Electrons at fillings 1/7, 2/7 and 1/2 of graphene's N = 1 Landau level, with Rytova–Keldysh screening

Spin-polarized electrons on the infinite plane are confined to graphene's N = 1 Landau level, with ν particles per flux quantum. Lengths are in magnetic lengths ℓ, and energies in e²/ℓ. The sheet is polarizable, with screening length 4. The pair potential is v(r) = ∫₀^∞ exp(−z) dz/√(r² + 16z²), with transform v̂(k) = 2π/(k(1 + 4k)). The level's form factor is F = 1 − (1/4)x, with x = k². We bound ε, the least interaction energy per particle less the uniform mean field, in this projected model.

Bounds are rounded outwards: lower ones and their terms down, and upper ones (the trial states' energies) up. Gaps and percentages come from the printed numbers.

The guiding centres Rⱼ have a structure factor s = ⟨|Σⱼ exp(ik·Rⱼ)|²⟩/N ≥ 0, averaged over angles and without the mean density's peak. Write x = k² and [f] = ∫s f exp(−x/2) dx. A particle has on average aₘ = 2ν − 2(−1)ᵐ + [Lₘ] ≥ 0 partners of relative angular momentum m, with Laguerre's Lₘ(x). The statistics make aₘ = 0 for even m. With U = (1 − (1/4)x)² v̂/(4π), ε = ε₀ + [U]/2, where ε₀ = −½∫U exp(−x/2) dx = −0.17548, rounded down. Since s ≥ 0, any W ≤ U has [W] ≤ [U]. A certificate is a W whose moment the constraints bound from below. Interval arithmetic proves each inequality for all x > 0.

Those are the pair constraints. For three-fermion operators O, ⟨O†O + OO†⟩ ≥ 0 gives matrix conditions on the same unknowns. T2 is for a pair with odd m and a hole with angular momentum j about it, up to some m + j. Its diagonal is aₘ/4 + [ψ] ≥ 1, where ψ = 2(i!/(i + l)!) xˡ Lᵢ⁽ˡ⁾(x)² exp(−x/2), i = min(m, j) and l = |m − j|. T1 is for three particles, up to some total angular momentum, and starts with 3a₁ + a₃ ≥ 16 − 16/(3ν).

ν = 1/7.
W = 0.0765L₀ + 0.0435L₁ + 0.023L₂ + 0.0109L₃ + 0.0044L₄ + 0.0016L₅ = 0.1599 − 0.1478x + 0.0981x²/2 − 0.0445x³/6 + 0.0124x⁴/24 − 0.0016x⁵/120 ≤ U

x | 0.5 | 1.3 | 2 | 5.1 | 7 | 13.1
U | 0.1414 | 0.0359 | 0.0133 | 0.0017 | 0.0092 | 0.0462
W | 0.0974 | 0.0358 | 0.0090 | 0.0016 | 0.0013 | 0.0397

So [W] = 0.0958 − 0.3198ν + 0.0435a₁ + 0.0109a₃ + 0.0016a₅, and ε ≥ −0.17548 + 0.02505 = −0.15043.

ν = 2/7.
W = 0.0459L₀ + 0.02214L₁ + 0.00989L₂ + 0.00311L₃ + 0.00075L₄ + 0.00011L₅ = 0.0819 − 0.0548x + 0.02482x²/2 − 0.00721x³/6 + 0.0013x⁴/24 − 0.00011x⁵/120 ≤ U

x | 0.5 | 1 | 2.2 | 4 | 7.8 | 10 | 15 | 20.1
U | 0.1414 | 0.0562 | 0.0098 | 0 | 0.0133 | 0.0261 | 0.0592 | 0.0954
W | 0.0575 | 0.0384 | 0.0098 | −0.0027 | 0.0133 | 0.0232 | 0.0426 | 0.0698

So [W] = 0.06236 − 0.1638ν + 0.02214a₁ + 0.00311a₃ + 0.00011a₅, and ε ≥ −0.17548 + 0.00778 = −0.16770.

ν = 1/2. Use T2 for m = 1 and j = 4, with ψ = (1/12)x³(4 − x)² exp(−x/2). The optimum with pair constraints alone violates it, with a₁/4 + [ψ] = 0.603.
W = 0.0532L₀ + (1/32)L₁ + 0.0128L₂ + 0.0099L₃ + 0.0033L₄ − 0.0004L₆ + 0.0062ψ = 0.11005 − 0.09735x + 0.0563x²/2 − 0.0151x³/6 − 0.0027x⁴/24 + 0.0024x⁵/120 − 0.0004x⁶/720 + 0.0062ψ ≤ U

x | 0.5 | 1 | 2.4 | 5 | 7 | 10 | 18.9
U | 0.1414 | 0.0562 | 0.0072 | 0.0014 | 0.0092 | 0.0261 | 0.0868
W | 0.0687 | 0.0411 | 0.0070 | 0.0013 | −0.0064 | −0.1203 | −0.0486

So [W] = 0.00445 + 0.0062(a₁/4 + [ψ] − 1) + 0.0099(3a₁ + a₃ − 16/3), and ε ≥ −0.17548 + 0.00222 = −0.17326.

Upper bounds come from Hartree–Fock states. Uniform occupation gives νε₀, and each density wave adds its direct energy less its exchange.

State | ν = 1/7 | ν = 2/7 | ν = 1/2
uniform occupation | −0.0250 | −0.0501 | −0.0877
stripes | −0.1229 (period 6.3) | −0.1426 (period 4.9) | −0.1553 (period 4.5)
triangular Wigner crystal | −0.1423 | −0.1560 | −0.1595
triangular crystal of 2-particle bubbles | −0.1063 | −0.1430 | −0.1586
triangular crystal of 3-particle bubbles | – | −0.1252 | −0.1549

Optimized lower bounds follow, first from the pair constraints up to a given m, and last with one group of them left out.

Constraints | ν = 1/7 | ν = 2/7 | ν = 1/2 | Time
s ≥ 0 alone | −0.1755 | −0.1755 | −0.1755 | –
m ≤ 1 | −0.1687 | −0.1730 | −0.1755 | 0.04 s
m ≤ 3 | −0.1555 | −0.1681 | −0.1755 | 0.04 s
m ≤ 5 | −0.1503 | −0.1677 | −0.1755 | 0.05 s
m ≤ 7 | −0.1483 | −0.1676 | −0.1751 | 0.05 s
m ≤ 11 | −0.1474 | −0.1675 | −0.1751 | 0.07 s
m ≤ 15 | −0.1474 | −0.1674 | −0.1751 | 0.1 s
m ≤ 19 | −0.1474 | −0.1674 | −0.1751 | 0.1 s
pairs and T1 to 15 | −0.1474 | −0.1674 | −0.1719 | 0.3 s
pairs and T2 to 4 | −0.1474 | −0.1674 | −0.1748 | 0.1 s
pairs and T2 to 10 | −0.1474 | −0.1658 | −0.1711 | 0.4 s
pairs and T1 to 15 and T2 to 16 | −0.1473 | −0.1648 | −0.1707 | 1.0 s
m ≤ 19 without the statistics' zeros | −0.1474 | −0.1676 | −0.1754 | –
m ≤ 19 without aₘ ≥ 0 | −0.1748 | −0.1749 | −0.1751 | –

With gaps relative to the best trial state's gain over uniform occupation:
At ν = 1/7, −0.1473 ≤ ε ≤ −0.1423 (4.3%); T1 and T2 close 2.0% of the gap that pairs leave.
At ν = 2/7, −0.1648 ≤ ε ≤ −0.1560 (8.3%); T1 and T2 close 23% of the gap that pairs leave.
At ν = 1/2, −0.1707 ≤ ε ≤ −0.1595 (16%); T1 and T2 close 28% of the gap that pairs leave.

The first amplitudes at the relaxations' optima are uncertified, and 0 means under 0.0005.

m | 1 | 3 | 5 | 7
pseudopotential Vₘ | 0.263 | 0.202 | 0.171 | 0.151
ν = 1/7: aₘ with pair constraints | 0 | 0 | 0 | 0
with T1 and T2 | 0 | 0 | 0 | 0
in the best trial state | 0 | 0.01 | 0.10 | 0.39
ν = 2/7: aₘ with pair constraints | 0 | 0 | 2.73 | 3.58
with T1 and T2 | 0 | 0.64 | 2.29 | 1.02
in the best trial state | 0.13 | 0.90 | 1.81 | 1.74
ν = 1/2: aₘ with pair constraints | 0.18 | 4.57 | 1.77 | 0
with T1 and T2 | 0.73 | 3.16 | 2.02 | 1.28
in the best trial state | 1.18 | 2.57 | 1.99 | 1.50